Enclosing the natural occupation numbers of chlorine dioxide

Chlorine dioxide, ClO₂, lies in the yz plane, with z pointing from Cl along the bisector of its two equal bonds. It has Cl–O = 1.52 Å and ∠OClO = 118°. Ĥ is the Coulomb Hamiltonian of 19 electrons (14 more are frozen) in 12 orbitals: 5a₁² 3b₂² 6a₁² 7a₁² 2b₁² 4b₂² 5b₂² 8a₁² 1a₂² 3b₁¹ of Hartree–Fock (ROHF) in cc-pVDZ, and the 2 virtual combinations closest to the STO-3G space. Its rounded integrals define a finite-basis problem, not the continuum one. Energies are in mEh, with totals counted from E(ROHF) = −608.944 Eh. The spin-averaged Fock levels are 5a₁ −1528 (52% on O), 3b₂ −1382 (80% on O), 6a₁ −1017 (53% on O), 7a₁ −716 (51% on O), 2b₁ −708 (66% on Cl), 4b₂ −707 (72% on O), 5b₂ −524 (100% on O), 8a₁ −516 (85% on O), 1a₂ −512 (100% on O), 3b₁ −239 (65% on O), 9a₁ 283 (60% on O) and 6b₂ 360 (52% on Cl). Percentages are uncertified weights of orbitals on sets of like atoms and, below, of vectors in excitations i → a of the ROHF determinant (only the largest are listed).

ψ is the lowest of 2106 ²B₁ states (in C₂v), and n₁ ≥ … ≥ n₁₂ are the eigenvalues of its spin-summed one-electron density matrix. Given sharp floors L under its energy and β under the next level, bound them from the energies E and occupations of trial states φ: configuration interaction truncated by excitation rank. Bounds are rounded outwards. Widths are taken from the printed bounds; other table entries, intermediate steps and diagnostics use unrounded values.

As an exception, sums of occupations come from their rounded bounds. The margin (±) from Weyl's inequality is rounded up.

The second ²B₁ level (60% 2b₁ → 3b₁), rounded down, is β = 172. A verified Cholesky factorization of Ĥ − β plus a rank-one term proves that only ψ lies below it (this step needs the whole matrix, and is not timed below). A converged Temple bound gives L ≈ −121.0183. By Eckart, the angle between φ and ψ has sin²θ ≤ (E − L)/(β − L). Half of any orbital's occupation is a probability, sin²α, and no measurement separates two states by more than their angle, so α moves by at most θ. By min–max this holds for each n_k.

CISDT lies 3.4398 above L, so θ ≤ arcsin √(3.4398/293.018) ≈ 0.1086. Its n₁₁ = 0.0717 has α = 0.1905, so ψ's lies between 2 sin²(0.1905 − θ) and 2 sin²(0.1905 + θ), in [0.013, 0.174]. Its n₉ = 1.9467 has α = 1.4069, so ψ's lies between 2 sin²(1.4069 − θ) and 2 sin²(1.4069 + θ), in [1.855, 1.994]. Weyl's inequality with the trace distance gives only n₁₁ = 0.0717 ± 0.217, which does not even prove it positive. The last column divides by the uncertified true n₁₁ = 0.0771.
φ | dimension | ms to find φ | E − L | θ ≤ | true θ (uncertified) | n₉ of φ | of ψ | n₁₁ of φ | of ψ | width/n₁₁
ROHF | 1 | <0.1 | 121 | 0.698 | 0.34 | 2 | [1.173, 2] | 0 | [0, 0.827] | 11
CIS | 16 | 0.2 | 120 | 0.696 | 0.34 | 1.9995 | [1.146, 2] | 0.0005 | [0, 0.854] | 11
CISD | 167 | 1 | 9.82 | 0.185 | 0.079 | 1.9535 | [1.781, 2] | 0.0596 | [0, 0.245] | 3.2
CISDT | 738 | 41 | 3.44 | 0.109 | 0.042 | 1.9467 | [1.855, 1.994] | 0.0717 | [0.013, 0.174] | 2.1
CISDTQ | 1651 | 420 | 0.174 | 0.0244 | 0.0078 | 1.9427 | [1.925, 1.958] | 0.0767 | [0.059, 0.097] | 0.49

With CISDTQ's θ ≤ 0.0244, the largest occupations are:
occupation | φ's natural orbital | in φ | α | in ψ
n₁ | 90% 5a₁ | 1.9988 | 1.5467 | [1.9953, 2]
n₂ | 88% 3b₂ | 1.9984 | 1.5428 | [1.9945, 2]
n₃ | 92% 6a₁ | 1.9976 | 1.5363 | [1.9930, 1.9998]
n₄ | 100% 2b₁ | 1.9891 | 1.4970 | [1.980, 1.996]
n₅ | 70% 7a₁ | 1.9874 | 1.4914 | [1.978, 1.994]
n₆ | 56% 4b₂ | 1.9860 | 1.4872 | [1.976, 1.993]
n₇ | 78% 8a₁ | 1.9585 | 1.4262 | [1.943, 1.972]
n₈ | 100% 1a₂ | 1.9520 | 1.4153 | [1.935, 1.966]
n₉ | 61% 5b₂ | 1.9427 | 1.4007 | [1.925, 1.958]
n₁₀ | 100% 3b₁ | 1.0569 | 0.8138 | [1.008, 1.106]
n₁₁ | 100% 9a₁ | 0.0767 | 0.1971 | [0.059, 0.097]

The weak occupations, from n₁₁ on and including those not shown, add up to [0.099, 0.170], while 19 less the others gives [0.01, 0.28]. Between 0.02 and 1.98, a common rule for choosing active orbitals, lie n₇ to n₁₂, and n₄, n₅ and n₆ remain undecided. Lowering L by 0.1 would widen n₁₁ to [0.054, 0.102], by 1 to [0.035, 0.133] and by 10 to [0.0003, 0.2771].

Varying Cl–O, with new orbitals, CISDTQ gives:
Cl–O | E − L | β − L | θ ≤ | n₉ of φ | of ψ | n₁₁ of φ | of ψ
1.30 Å | 0.0381 | 451 | 0.00920 | 1.9794 (5b₂) | [1.9754, 1.9830] | 0.0303 (9a₁) | [0.0259, 0.0350]
1.52 Å | 0.174 | 293 | 0.0244 | 1.9427 (5b₂) | [1.925, 1.958] | 0.0767 (9a₁) | [0.059, 0.097]
1.80 Å | 0.382 | 103 | 0.0611 | 1.8481 (5b₂) | [1.777, 1.907] | 0.1944 (9a₁) | [0.128, 0.273]
2.40 Å | 0.0938 | 8 | 0.109 | 1.4838 (7a₁) | [1.284, 1.661] | 0.9466 (9a₁) | [0.733, 1.163]

So n₁₁ rises at each step from 1.30 Å to 2.40 Å.